A lower bound on the ³P° energy of Ge²⁶⁺ from three moments of the distance between electrons

In Ge²⁶⁺, N = 6 electrons move around a fixed nucleus of charge Z = 32. In atomic units their nonrelativistic Hamiltonian is H = Σ h_i + Σ 1/r_ij, with h = −½∇² − Z/r and the second sum over the 15 pairs. We bound E, the lowest energy with total spin S = 1, orbital angular momentum L = 1 and odd parity, in the continuum and not just in a basis set. H conserves those and the z components of S and L, so we fix them all. States and levels of H always mean those of this sector. Working is shown rounded, but the final bounds have been verified in interval arithmetic from the exact integrals. Bounds on E are rounded outwards, and the windows between them come from the printed numbers. Some other working uses unrounded values, so its last digits may not match, and a number printed as zero may only be small.

Shells and pairs
The levels of h are −Z²/2n², which is −512 for the K shell (1s) and −128 for the L shell (2s and 2p). Call everything orthogonal to them external, or X. There h ≥ −Z²/18 = −56.9. The lowest occupation of the shells is K²L⁴, with a one-electron energy of −(3/2)Z² = −1536. Its only ³P° term comes from the configuration 1s² 2s 2p³.

The mean of any function of r₁₂ in a pair state is a combination of the direct and exchange radial integrals F^k and G^k of its k-th Legendre component. For Z = 1 these are:
integral | r₁₂ | 1/r₁₂ | 1/r₁₂²
F⁰(1s,1s) | 35/16 | 5/8 | 2/3
F⁰(1s,2s) | 1007/162 | 17/81 | 0.09007
G⁰(1s,2s) | −896/19683 | 16/729 | 512/10935
F⁰(1s,2p) | 2549/486 | 59/243 | 0.08833
G¹(1s,2p) | −896/2187 | 112/2187 | 256/3645
F⁰(2s,2s) | 2167/256 | 77/512 | 4/105
F⁰(2s,2p) | 2001/256 | 83/512 | 17/420
G¹(2s,2p) | −837/256 | 45/512 | 3/56
F⁰(2p,2p) | 1815/256 | 93/512 | 11/210
F²(2p,2p) | −165/256 | 45/512 | 2/21

They scale as 1/Z, Z and Z². Here are the pair states at Z = 32, with the mean number of pairs that the ³P° term has in each.
pair | number | integrals | ⟨r₁₂⟩ | ⟨1/r₁₂⟩ | ⟨1/r₁₂²⟩
1s² ¹S | 1 | F⁰ | 0.06836 | 20.00 | 682.7
1s2s ¹S | 1/2 | F⁰ + G⁰ | 0.1928 | 7.418 | 140.2
1s2s ³S | 3/2 | F⁰ − G⁰ | 0.1957 | 6.014 | 44.28
1s2p ¹P° | 3/2 | F⁰ + (1/3)G¹ | 0.1596 | 8.316 | 114.4
1s2p ³P° | 9/2 | F⁰ − (1/3)G¹ | 0.1682 | 7.223 | 66.48
2s² ¹S | 0 | F⁰ | 0.2645 | 4.812 | 39.01
2s2p ¹P° | 1/2 | F⁰ + (1/3)G¹ | 0.2102 | 6.125 | 59.73
2s2p ³P° | 5/2 | F⁰ − (1/3)G¹ | 0.2783 | 4.250 | 23.16
2p² ¹S | 2/3 | F⁰ + (2/5)F² | 0.2135 | 6.938 | 92.65
2p² ³P | 3/2 | F⁰ − (1/5)F² | 0.2256 | 5.250 | 34.13
2p² ¹D | 5/6 | F⁰ + (1/25)F² | 0.2208 | 5.925 | 57.54
The pairs 2s² ¹S and 2p² ¹S have the same symmetry. The element between them, −G¹(2s,2p)/√3, is 0.05899 for r₁₂ and −1.624 for 1/r₁₂.

The upper bound
Summed over the pairs, the repulsion is 20.00 + (1/2)·7.418 + (3/2)·6.014 + (3/2)·8.316 + (9/2)·7.223 + (1/2)·6.125 + (5/2)·4.250 + (2/3)·6.938 + (3/2)·5.250 + (5/6)·5.925 = 108.8, so the hydrogenic state has the energy −1427.2. With Z − q in place of Z in its orbitals, it has −(3/2)(Z² − q²) + 3.401(Z − q). That is least at q = 1.13, and gives E ≤ −1429.0. Hydrogenic orbitals with the separate charges 31.6 for 1s, 30.5 for 2s and 29.3 for 2p, made orthogonal in order of n, give E ≤ −1430.5.

A first lower bound
Bazley's inequality says that 1/r₁₂ ≥ Π(Π r₁₂ Π)⁻¹Π for any projector Π on pair states. For each pair we may choose Π according to where the other electrons are, since that commutes with everything that acts on the pair. Take Π to project on the KK, KL or LL pair states, whichever makes the number of K electrons 2. The resulting Hamiltonian conserves the occupation of the shells. With two K electrons, each pair within the K and L shells keeps a repulsion of 1/⟨r₁₂⟩. The exception is 2s² ¹S with 2p² ¹S, whose 2 × 2 matrix has to be inverted. That gives them 4.029 and 4.991, with −1.113 between them. All other pairs keep nothing.

In K²L⁴ the repulsion kept is 14.63 + (1/2)·5.186 + (3/2)·5.111 + (3/2)·6.264 + (9/2)·5.946 + (1/2)·4.757 + (5/2)·3.593 + (2/3)·4.991 + (3/2)·4.433 + (5/6)·4.530 = 86.2, which gives an energy of −1449.8. In K²L³X, the K and L electrons must have spin 1/2 or 3/2. Of such terms, 1s² 2s² 2p with 1s² 2p³ ²P° keeps the least repulsion, 14.63 + 5.186 + 3·5.111 + (1/2)·6.264 + (3/2)·5.946 + 4.029 + (1/2)·4.757 + (3/2)·3.593 = 59.0 in 1s² 2s² 2p, likewise 64.5 in 1s² 2p³, and −0.9 between them. The lower eigenvalue of that matrix is 58.8. In the same way, each other occupation that occurs in the sector has a floor under its energy.
occupation | one-electron energy ≥ | lowest term | repulsion kept | floor
K²L³X | −1464.9 | 1s² 2s² 2p with 1s² 2p³ ²P° | 58.8 | −1406.0
K²L²X² | −1393.8 | 1s² 2s² with 1s² 2p² ¹S | 38.9 | −1354.9
KL⁵ | −1152.0 | – | 0 | −1152.0
KL⁴X | −1080.9 | – | 0 | −1080.9
KL³X² | −1009.8 | – | 0 | −1009.8
L⁶ | −768.0 | – | 0 | −768.0
L⁵X | −696.9 | – | 0 | −696.9
L⁴X² | −625.8 | – | 0 | −625.8
Of the remaining occupations that symmetry doesn't rule out, K²LX³ has the lowest floor, −1297.8.
Every floor is higher, so E ≥ −1449.9.

Spending the spare energy
The other occupations have energy to spare, and we can trade it for more repulsion in the lowest one. Write V = 1/r₁₂, W = Π(Π r₁₂ Π)⁻¹Π and Q = 1 − Π. Bazley's inequality loses Δ = ΠVΠ − W. For any operator Y, expanding (1 − r₁₂Y)†V(1 − r₁₂Y) ≥ 0 gives V ≥ Y + Y† − Y†r₁₂Y. With Y = (1 − τ)W + τVΠ, that is V ≥ ΠVΠ − (1 − τ)²Δ + τ(QVΠ + ΠVQ). The last term takes the pair out of Π, and we remove it by completing a square with any κ > 0:
V ≥ ΠVΠ − (1 − τ)²Δ − τ²σ²/κ − κQ, where σ² = ΠV²Π − (ΠVΠ)².
The best τ is Δκ/(Δκ + σ²), which recovers τΔ. In return, a pair that is outside Π now attracts with strength κ. We use this only where the other electrons' shells are those of K²L⁴ less a pair in Π, with its own κ and τ for KK, KL and LL pairs, and keep Bazley's inequality elsewhere.

For example, 1s2p ³P° has Δ = 7.223 − 1/0.1682 = 1.28 and σ² = 66.48 − 7.223² = 14.3. For small κ a class of pairs recovers about κΔ²/σ². Summed over the pairs:
pairs | Δ | σ² | Δ²/σ²
KK | 5.37 | 283 | 0.10
KL | 11.3 | 187 | 0.68
LL | 6.01 | 80.3 | 0.45

Each other occupation pays for every pair whose removal leaves the same shells as removing a pair from K²L⁴. Its spare energy, the height of its floor above −1449.8, has to cover both that payment and the gain in the bound.
occupation | spare energy | payment
K²L³X | 43.8 | 2κ_KL + 3κ_LL
K²L²X² | 95.0 | κ_LL
KL⁵ | 297.8 | 5κ_KK + 10κ_KL
KL⁴X | 369.0 | κ_KK + 4κ_KL
KL³X² | 440.1 | κ_KL
L⁶ | 681.8 | 15κ_KK
L⁵X | 753.0 | 5κ_KK
L⁴X² | 824.1 | κ_KK

The occupation with the least to spare for each payment is K²L³X. A unit of its spare energy buys at first 0.68/2 = 0.34 from KL pairs or 0.45/3 = 0.15 from LL pairs. It pays nothing for KK pairs, so only the other occupations limit κ_KK. We optimize the prices in several forms, to two digits, and note which occupation has the least left over.
form | κ_KK | κ_KL | κ_LL | least left over | gain
all equal | 7.5 | 7.5 | 7.5 | K²L³X | 6.3
only KK pairs | 45 | 0 | 0 | L⁶ | 2.5
only KK and KL pairs | 22 | 18 | 0 | K²L³X | 7.5
only KK and LL pairs | 45 | 0 | 12 | L⁶ | 5.3
all free | 35 | 11 | 4.4 | K²L³X | 8.1

The proof
KK pairs: σ²/κ is 283/35 = 8.08, so take τ = 0.40 ≈ 5.37/(5.37 + 8.08). The loss is 0.60²·5.37 + 0.40²·8.08 = 3.23.
KL pairs: σ²/κ is 187/11 = 17.0, so take τ = 0.40 ≈ 11.3/(11.3 + 17.0). The loss is 0.60²·11.3 + 0.40²·17.0 = 6.79.
LL pairs: σ²/κ is 80.3/4.4 = 18.3, so take τ = 0.25 ≈ 6.01/(6.01 + 18.3). The loss is 0.75²·6.01 + 0.25²·18.3 = 4.52.
So K²L⁴ keeps a repulsion of 108.8 − 14.5 = 94.3, for an energy of −1441.7. After paying, the lowest other floors are −1406.0 − 2·11 − 3·4.4 = −1441.2 for K²L³X, −1152.0 − 5·35 − 10·11 = −1437.0 for KL⁵ and −1354.9 − 4.4 = −1359.3 for K²L²X².

Result
−1441.8 ≤ E ≤ −1430.5. The window of 11.3 is 10% of the hydrogenic state's repulsion, where Bazley's inequality alone left 19.4.